Choosing moments to bound the energy of a ring of 9 sites in the Hubbard model

The nine sites have one orbital each, and the nine bonds are 1–2–…–9 and 1–9. The Hamiltonian is H = −t Σ hᵢⱼ + U Σ nᵢ↑nᵢ↓, where hᵢⱼ = Σσ (c†ᵢσ cⱼσ + h.c.) hops along a bond. Here t = 1 and U = 12, so energies are in units of t.

E₀ is the lowest energy of this finite lattice model with six electrons. Which of 11 families of constraints raise a lower bound on it most cheaply?

Bounds are rounded outwards (lower ones down, upper ones up), and in the table of candidates, shares between 1.5% and 2% are rounded down. Unless stated otherwise, gaps and percentages come from the printed numbers.

The one-electron levels are −2, −1.532 (twice), −0.347 (twice), 1 (twice) and 1.879 (twice), so six free electrons close a shell below a gap of 1.185, at a total of −10.13. With the interaction, the best determinant found, with Sᶻ = 1, gives E₀ ≤ −4.7875, and a Lanczos vector of spin 0 over 7056 determinants gives E₀ ≤ −6.1493. Their difference, 1.3618, serves as the correlation energy.

A ground state makes the matrix ⟨A†B⟩ positive semidefinite for A, B in any list of operators, and has ⟨A†(Σnᵢ − 6)⟩ = 0, so the least ⟨H⟩ under these conditions is a lower bound. The first list has 1, cᵢσ, nᵢ, nᵢ↑nᵢ↓, cᵢ↑cᵢ↓, the spins Sᵢ and their adjoints. Averaging over spin rotations and the 18 permutations of the sites that preserve H leaves 26 unknown moments, and the bound is −10.1284, which up to rounding is no better than dropping the interaction. No state has the optimal moments found. They make site 1 empty, single and double with probabilities p₀ = 0.333, p₁ = 0.667 and p₂ = 0.000, for which Cauchy–Schwarz limits √(⟨h₁₂⟩² + ⟨h₁₉⟩²) to √(8p₁)(√p₀ + √p₂) = 1.33, yet they have √(1.125² + 1.125²) = 1.59.

At site 1 the equations of motion are
  [c₁↑, H] = −c₂↑ − c₉↑ + 12n₁↓c₁↑,
  [n₁↓c₁↑, H] = 12n₁↓c₁↑ − (n₁↓c₂↑ − S⁻₁c₂↓ + c†₂↓c₁↑c₁↓) − (n₁↓c₉↑ − S⁻₁c₉↓ + c†₉↓c₁↑c₁↓).
They suggest some of these 11 candidates, each taken together with adjoints, spin-rotated images and i ↔ j:
- Hubbard operators: nᵢ↓cᵢ↑ on the 9 sites
- bond hops: c†ᵢσ cⱼσ′ on the 9 bonds
- bond pairs: cᵢσ cⱼσ′ on the 9 bonds
- spin-dressed electrons: Sᶻᵢcⱼ↑ + S⁻ᵢcⱼ↓ on the 9 bonds
- pair-dressed holes: c†ⱼ↓cᵢ↑cᵢ↓ on the 9 bonds
- assisted hops: Σσ (nᵢ,−σ − ½)c†ᵢσ cⱼσ on the 9 bonds
- distant pair dressings: c†ₖ↓cᵢ↑cᵢ↓ on the 9 pairs i, k two bonds apart
- distant pairs: cᵢσ cₖσ′ on the 9 pairs i, k two bonds apart
- three-site density matrices: ρ ⪰ 0 on the 9 connected triples
- four-site density matrices: ρ ⪰ 0 on the 9 connected sets of four
- stationarity conditions: ⟨[H, A†B]⟩ = 0, true of any eigenstate, for A and B of the form cᵢ↑ or nᵢ↓cᵢ↑

Each round tries every candidate left. The table gives the share of the remaining gap that it closes, and in brackets the moments that it adds. Of those that close at least 2% and a third of the round's largest share, the best per added moment is kept. A row ends when its family is kept. We stop after six rounds. Figures for sets whose bounds aren't printed use unrounded values.

candidate | round 1 | round 2 | round 3 | round 4 | round 5 | round 6
Hubbard operators | 58% (8)
bond hops | 64% (28) | 27% (27) | 1.9% (25) | 15% (21) | 12% (33) | 14% (22)
bond pairs | 4% (13) | 0% (12) | 0% (11) | 0% (9) | 0% (9) | 0% (6)
spin-dressed electrons | 0% (21) | 64% (26)
pair-dressed holes | 41% (20) | 1% (26) | 5% (38) | 4% (31) | 1.5% (31) | 0.5% (20)
assisted hops | 55% (42) | 63% (39) | 20% (39) | 62% (28)
distant pair dressings | 9% (20) | 1% (26) | 4% (39) | 15% (36) | 1.9% (36) | 1% (27)
distant pairs | 0% (13) | 0% (12) | 0% (12) | 0% (11) | 0% (11) | 0% (8)
three-site density matrices | 70% (46) | 53% (42) | 27% (35)
four-site density matrices | 90% (452) | 83% (446) | 66% (432) | 54% (397) | 43% (387)
stationarity conditions | 0% (4) | 0% (4) | 0% (4) | 0.3% (3) | 0% (3) | 0% (2)

round | added | moments | largest block | seconds for the kept set | E₀ ≥ | gap/correlation energy
1 | Hubbard operators | 34 | 10 | 0.05 | −7.8365 | 124%
2 | spin-dressed electrons | 60 | 19 | 0.07 | −6.7530 | 44%
3 | three-site density matrices | 95 | 19 | 0.1 | −6.5913 | 32%
4 | assisted hops | 123 | 28 | 0.2 | −6.3177 | 12%
5 | four-site density matrices | 510 | 28 | 1.3 | −6.2459 | 7.1%
6 | bond hops | 532 | 37 | 1.3 | −6.2324 | 6.1%

The spin-dressed electrons work together with the Hubbard operators: they raise the bound by under 0.001 in round 1, but by 1.0835 in round 2. Once the Hubbard operators are in, the gain from bond hops falls from 2.557 to 0.458. Leaving one family out of the final set multiplies its gap by 1.31 (Hubbard operators), 1.25 (spin-dressed electrons), 1.00 (three-site density matrices), 2.4 (assisted hops), 1.79 (four-site density matrices) and 1.16 (bond hops).

Here are some uncertified moments of the optima found, beside the symmetry-averaged trial state's. Spin correlations are left out where the energy needn't fix them yet.

moment | round 1 | round 2 | round 6 | trial state
⟨n₁↑n₁↓⟩ | 0.003 | 0.006 | 0.009 | 0.009
⟨h₁₂⟩ | 0.909 | 0.828 | 0.803 | 0.791
⟨S₁·S₂⟩ | – | −0.174 | −0.188 | −0.177

The mean occupations per one-electron orbital, each rounded on its own, are:

level | round 1 | round 2 | round 6 | trial state
−2.000 | 1.596 | 1.621 | 1.651 | 1.600
−1.532 | 1.462 | 1.489 | 1.572 | 1.552
−0.347 | 0.740 | 0.446 | 0.228 | 0.282
1.000 | 0.000 | 0.167 | 0.204 | 0.197
1.879 | 0.000 | 0.087 | 0.171 | 0.170

With the multipliers checked in interval arithmetic, the families kept give −6.2324 ≤ E₀ ≤ −6.1493. For other values of U, here is the bracket with the first list and Hubbard operators, and the share of it that one more family closes.

U | −8 | −2 | 1 | 2 | 4 | 8 | 16
E₀ ≤ | −26.522 | −12.662 | −9.238 | −8.541 | −7.577 | −6.600 | −5.898
E₀ ≥ | −27.115 | −13.009 | −9.341 | −8.886 | −8.396 | −8.002 | −7.747
bond hops | 0% | 5% | 3% | 28% | 32% | 29% | 26%
bond pairs | 0% | 0% | 0% | 0% | 0% | 0% | 0%
spin-dressed electrons | 30% | 40% | 64% | 67% | 67% | 65% | 63%
pair-dressed holes | 12% | 8% | 7% | 11% | 6% | 2% | 0.4%
assisted hops | 0% | 0% | 5% | 21% | 35% | 53% | 69%
distant pair dressings | 5% | 11% | 13% | 11% | 4% | 1% | 0.4%
distant pairs | 0% | 0% | 0% | 0% | 0% | 0% | 0%
three-site density matrices | 42% | 10% | 22% | 40% | 47% | 51% | 55%
four-site density matrices | 73% | 45% | 59% | 68% | 74% | 80% | 85%
stationarity conditions | 0% | 0% | 0% | 0% | 0% | 0% | 0%